Intermediate Hamiltonians for the soft-core Coulomb potential

In the continuum in three dimensions, H = −½∇² + V(r) in atomic units, with V(r) = −1/√(r² + 100). Bound the lowest level E with ℓ = 0 and with ℓ = 1, by splitting off a solvable Coulomb Hamiltonian H₀ and projecting the rest on N functions. Errors, in brackets, are relative to the binding energy.

Bounds are rounded outwards (lower ones down, upper ones up), and the Sturmians' κ and Z in the safe direction. Errors come from the printed numbers.

Write H = H₀ + W with W > 0. By Cauchy–Schwarz, W ≥ Σ|i⟩(B⁻¹)ᵢⱼ⟨j| for any N functions, where Bᵢⱼ = ⟨i|1/W|j⟩. Bazley takes H₀'s lowest eigenstates, so the levels are bounded below by those of an N×N matrix, but capped at the first level of H₀ that is left out. Ritz's upper bound uses ⟨i|W|j⟩ in place of B⁻¹. Integrals and eigenvalues are enclosed in interval arithmetic, and errors are measured from the middle of a validated node count's interval. The tables give that matrix's lowest eigenvalue, the cap, and the resulting bounds.

For ℓ = 0, −0.0637389182 < E < −0.0637389181, and the next level is between −0.03716 and −0.03715. The base potential −1.05/r leaves W = 1.05/r − 1/√(100 + r²). H₀'s levels begin −0.55125, −441/3200 and −49/800, and its first two reduced radial functions are r e^(−21r/20) and (1 − 21r/40)r e^(−21r/40). In the first, ⟨1/W⟩ ≈ 1.66935, whose inverse 0.599036 replaces ⟨W⟩ ≈ 1.00380. For N = 2, with normalized functions, B ≈ [[1.66935, −0.881691], [−0.881691, 11.8618]] and B⁻¹ ≈ [[0.623514, 0.0463460], [0.0463460, 0.0877491]].
N | matrix's lowest | cap | lower | Ritz | lower, next level
1 | 0.0478 | −441/3200 | −0.1379 (116%) | 0.453 (811%) | −0.138 (271%)
2 | −0.06564 | −49/800 | −0.0657 (3.1%) | −0.0530 (17%) | −0.0613 (65%)
3 | −0.06493 | −441/12800 | −0.0650 (2.0%) | −0.06316 (0.91%) | −0.0403 (8.5%)
4 | −0.06480 | −0.02205 | −0.0648 (1.7%) | −0.06327 (0.74%) | −0.0389 (4.7%)
6 | −0.064714 | −9/800 | −0.06472 (1.5%) | −0.06331 (0.67%) | −0.0384 (3.4%)
The cap sets the lower bound on E at N = 1.

The deeper base −2.5/r, tuned for N = 6, has the levels −25/8, −25/32 and −25/72. In its lowest state, ⟨1/W⟩ ≈ 0.247952, whose inverse 4.03304 replaces ⟨W⟩ ≈ 6.15024. For N = 2, with normalized functions, B ≈ [[0.2479520, −0.09749891], [−0.09749891, 1.075984]] and B⁻¹ ≈ [[4.18205, 0.378951], [0.378951, 0.963720]].
N | matrix's lowest | cap | lower | Ritz | lower, next level
1 | 0.9080 | −25/32 | −0.782 (1130%) | 3.03 (4850%) | −0.782 (2000%)
2 | 0.0411 | −25/72 | −0.348 (446%) | 0.099 (255%) | −0.348 (837%)
3 | −0.05069 | −25/128 | −0.196 (208%) | −0.0421 (34%) | −0.196 (428%)
4 | −0.063308 | −1/8 | −0.1250 (96%) | −0.0622 (2.4%) | −0.1250 (236%)
6 | −0.063977 | −25/392 | −0.06398 (0.38%) | −0.06358 (0.25%) | −0.0638 (72%)
The cap sets the lower bound on E at N = 1, 2, 3 and 4.

Bound Coulomb states are not complete, but the Sturmians Sₙ, which are r e^(−κr) times Laguerre polynomials orthonormal in the weight 1/r, are. With a base −Z/r, they make H₀ + ½κ² diagonal, with entries κ(n + 1) − Z for n = 0, 1, …. Projecting W on Sₙ/r then proves E ≥ −½κ² if that diagonal plus B⁻¹ is positive, and no omitted entry is negative. Any Z ≥ 1 keeps W positive, and Z is taken about as large as the omitted entries allow. The Ritz column uses its own κ, at which −½κ² is its result. For N = 1, κ = 0.525 and Z = 1.05 give the entries −0.525 and 0, and B⁻¹ ≈ 0.848639 lifts the first to 0.32. For N = 2, κ = 0.357102 and Z = 1.07 give the entries −0.712898, −0.355796 and 0.001306. Then B ≈ [[1.2882502, −0.32962960], [−0.32962960, 1.8613828]], and the sum [[0.1001917, 0.1439889], [0.1439889, 0.2069378]] has determinant 6.5×10⁻⁷.
N | κ | Z | lower | Sturmian Ritz | time
1 | 0.525 | 1.05 | −0.1379 (116%) | −0.0441 (31%) | 80 ms
2 | 0.357102 | 1.07 | −0.063761 (0.035%) | −0.0614 (3.7%) | 0.2 s
3 | 0.3570446 | 1.42 | −0.0637405 (0.0025%) | −0.063719 (0.031%) | 0.4 s
4 | 0.35704059 | 1.78 | −0.063738992 (0.00012%) | −0.0637360 (0.0046%) | 0.5 s
From below, two Sturmians beat the best result with six bound states.

For ℓ = 1, −0.046199040 < E < −0.046199039, and the next level is between −0.028314 and −0.028313. With the base −1.05/r, H₀'s levels begin −441/3200, −49/800 and −441/12800, and its first two reduced radial functions are r²e^(−21r/40) and (1 − 7r/40)r²e^(−7r/20). In the first, ⟨1/W⟩ ≈ 8.87958, whose inverse 0.112618 replaces ⟨W⟩ ≈ 0.185928. For N = 2, with normalized functions, B ≈ [[8.87958, −6.57415], [−6.57415, 50.0812]] and B⁻¹ ≈ [[0.124741, 0.0163748], [0.0163748, 0.0221171]].
N | matrix's lowest | cap | lower | Ritz | lower, next level
1 | −0.02519 | −49/800 | −0.0613 (33%) | 0.0482 (204%) | −0.0613 (117%)
2 | −0.047029 | −441/12800 | −0.04703 (1.8%) | −0.04545 (1.6%) | −0.0345 (22%)
3 | −0.046519 | −0.02205 | −0.04652 (0.69%) | −0.04608 (0.26%) | −0.02913 (2.9%)
4 | −0.046409 | −49/3200 | −0.04641 (0.46%) | −0.046142 (0.12%) | −0.02872 (1.4%)
6 | −0.046345 | −441/51200 | −0.04635 (0.33%) | −0.046164 (0.076%) | −0.02855 (0.84%)
The cap sets the lower bound on E at N = 1.

The deeper base −2.4/r, tuned for N = 6, has the levels −0.72, −0.32 and −0.18. In its lowest state, ⟨1/W⟩ ≈ 0.965792, whose inverse 1.03542 replaces ⟨W⟩ ≈ 1.34244. For N = 2, with normalized functions, B ≈ [[0.965792, −0.391464], [−0.391464, 2.75269]] and B⁻¹ ≈ [[1.09875, 0.156255], [0.156255, 0.385502]].
N | matrix's lowest | cap | lower | Ritz | lower, next level
1 | 0.3154 | −0.32 | −0.320 (593%) | 0.623 (1450%) | −0.320 (1030%)
2 | 0.00089 | −0.18 | −0.180 (290%) | 0.0246 (153%) | −0.180 (536%)
3 | −0.04114 | −0.1152 | −0.1152 (149%) | −0.0379 (18%) | −0.1152 (307%)
4 | −0.046062 | −0.08 | −0.0800 (73%) | −0.04590 (0.65%) | −0.0800 (183%)
6 | −0.04620015 | −0.045 | −0.0462002 (0.0025%) | −0.0461977 (0.0029%) | −0.0450 (59%)
The cap sets the lower bound on E at N = 1, 2, 3 and 4.

With Sturmians, the entries are κ(n + 2) − Z. For N = 1, κ = 0.35 and Z = 1.05 give the entries −0.35 and 0, and B⁻¹ ≈ 0.528544 lifts the first to 0.18. For N = 2, κ = 0.304007 and Z = 1.21 give the entries −0.601986, −0.297979 and 0.006028. Then B ≈ [[1.5324466, −0.42345041], [−0.42345041, 1.9627984]], and the sum [[0.0919321, 0.149705], [0.149705, 0.243795]] has determinant 1.0×10⁻⁶.
N | κ | Z | lower | Sturmian Ritz | time
1 | 0.35 | 1.05 | −0.0613 (33%) | −0.0372 (19%) | 90 ms
2 | 0.304007 | 1.21 | −0.046211 (0.026%) | −0.04569 (1.1%) | 0.2 s
3 | 0.3039711 | 1.51 | −0.04619922 (0.00039%) | −0.0461918 (0.016%) | 0.4 s
From below, three Sturmians beat the best result with six bound states.